Chiral Rabi model with a Stark term and a cross-Kerr term: bounds on ⟨σz⟩

A doublet (σz = ±1, σ₊ = σ₋† = |↑⟩⟨↓|) couples to untruncated oscillators a and b. In units of a's quantum,
H = a†a + 0.5b†b + 0.1σz − 0.25σz a†a + 0.05a†a b†b + 1.5(aσ₊ + a†σ₋) + 1.5(b†σ₊ + bσ₋).
Enclose ⟨σz⟩ in the lowest of the states that H connects to |0,0,↓⟩ (no quanta in a, none in b).

Bounds are rounded outwards (lower ones down, upper ones up), and pivots are rounded down. Widths come from the printed numbers.

aσ₊ annihilates |0,0,↓⟩, and b†σ₊ and a†σ₋ alternately generate |0,0,↓⟩, |0,1,↑⟩, |1,1,↓⟩, |1,2,↑⟩, |2,2,↓⟩, …. In this chain d(n) = ⟨n|H|n⟩ and β(n) = ⟨n−1|H|n⟩², counting sites from 0.
|j,j,↓⟩: d(2j) = j + 0.5j − 0.1 + 0.25j + 0.05j² = 0.05j² + 1.75j − 0.1, β(2j) = 2.25j.
|j,j+1,↑⟩: d(2j+1) = j + 0.5(j+1) + 0.1 − 0.25j + 0.05j(j+1) = 0.05j² + 1.3j + 0.6, β(2j+1) = 2.25(j+1).
Thus d = −0.1, 0.6, 1.7, 1.95, 3.6, 3.4, 5.6, 4.95, … and β = 0, 2.25, 2.25, 4.5, 4.5, 6.75, 6.75, 9, ….

The lowest state is a trial state for H + εσz, whose lowest level therefore obeys E(ε) ≤ E(0) + ε⟨σz⟩. So E(0) is needed from above, and E(±ε) from below. The state ψ = (85, −100, 80, −64, 35, −22, 10, −5, 2) has Σψ² = 29559 and Σdψ² = −722.5 + 6000 + 10880 + 7987.2 + 4410 + 1645.6 + 560 + 123.75 + 30.8 = 30914.85, and the links subtract 2(8500√2.25 + 8000√2.25 + 5120√4.5 + 2240√4.5 + 770√6.75 + 220√6.75 + 50√9 + 10√9) ≥ 86230, so ⟨H⟩ ≤ (30914.85 − 86230)/29559 ≤ −1.8713. Its own value of σz, (−7225 + 10000 − 6400 + 4096 − 1225 + 484 − 100 + 25 − 4)/29559 ≈ −0.0118, is no bound.

For ε = 0.05, d(2j) = 0.05j² + 1.75j − 0.15 and d(2j+1) = 0.05j² + 1.3j + 0.65. For any weight q > 0, a link can lower the energy by at most qψ(n)² + (β/q)ψ(n−1)², by a completed square. So H ≥ diag R, with R(n) = d(n) − q(n) − β(n+1)/q(n+1) and q(0) = 0. The weights q(2j) = 1.5j and q(2j+1) = 1.25(j+1) give
R(2j) = 0.05j² + 1.75j − 0.15 − 1.5j − 1.8 = 0.05j² + 0.25j − 1.95,
R(2j+1) = 0.05j² + 1.3j + 0.65 − 1.25(j+1) − 1.5 = 0.05j² + 0.05j − 2.1.
Beyond site 8, R(n) ≥ R(9) = −1.1 ≥ x = −1.8728, so there the pivots of H − x, eliminated inwards by p(n) = d(n) − x − β(n+1)/p(n+1), are at least q(n). From q(9) = 6.25, rounding down:
p(8): 9.5228 − 11.25/6.25 → 7.7228
p(7): 6.8728 − 9/7.7228 → 5.7074
p(6): 7.4228 − 9/5.7074 → 5.8458
p(5): 5.3228 − 6.75/5.8458 → 4.1681
p(4): 5.4228 − 6.75/4.1681 → 3.8033
p(3): 3.8728 − 4.5/3.8033 → 2.6896
p(2): 3.5228 − 4.5/2.6896 → 1.8496
p(1): 2.5228 − 2.25/1.8496 → 1.3063
p(0): 1.7228 − 2.25/1.3063 → 0.0003
All are positive, so E(0.05) ≥ −1.8728.

For ε = −0.05, d(2j) = 0.05j² + 1.75j − 0.05 and d(2j+1) = 0.05j² + 1.3j + 0.55. The same q gives R(2j) = 0.05j² + 0.25j − 1.85 and R(2j+1) = 0.05j² + 0.05j − 2.2. Beyond site 8, R(n) ≥ R(9) = −1.2 ≥ x = −1.8718, and from q(9) = 6.25:
p(8): 9.6218 − 11.25/6.25 → 7.8218
p(7): 6.7718 − 9/7.8218 → 5.6211
p(6): 7.5218 − 9/5.6211 → 5.9206
p(5): 5.2218 − 6.75/5.9206 → 4.0817
p(4): 5.5218 − 6.75/4.0817 → 3.868
p(3): 3.7718 − 4.5/3.868 → 2.6084
p(2): 3.6218 − 4.5/2.6084 → 1.8966
p(1): 2.4218 − 2.25/1.8966 → 1.2354
p(0): 1.8218 − 2.25/1.2354 → 0.0005
So E(−0.05) ≥ −1.8718.

Hence ⟨σz⟩ ≥ (−1.8728 + 1.8713)/0.05 = −0.03 and ⟨σz⟩ ≤ (−1.8713 + 1.8718)/0.05 = 0.01. With more digits in the energies:
last site kept | ε | lower | upper | width/range of σz
4 | ±0.1 | −0.57 | 1.23 | 0.90
4 | ±0.01 | −5.3 | 5.2 | 5.3
4 | ±0.001 | −53 | 52 | 53
8 | ±0.1 | −0.033 | 0.012 | 0.023
8 | ±0.01 | −0.032 | 0.011 | 0.022
8 | ±0.001 | −0.21 | 0.19 | 0.20
14 | ±0.1 | −0.031 | 0.010 | 0.021
14 | ±0.01 | −0.0123 | −0.0081 | 0.0021
14 | ±0.001 | −0.01042 | −0.01000 | 2.1e-4

The curvature −E″(0) ≈ 0.40 adds about 0.40|ε| to the width at small ε, while errors in the energies are divided by |ε|. From the row with last site 14 and ε = ±0.001, −0.01042 ≤ ⟨σz⟩ ≤ −0.01000.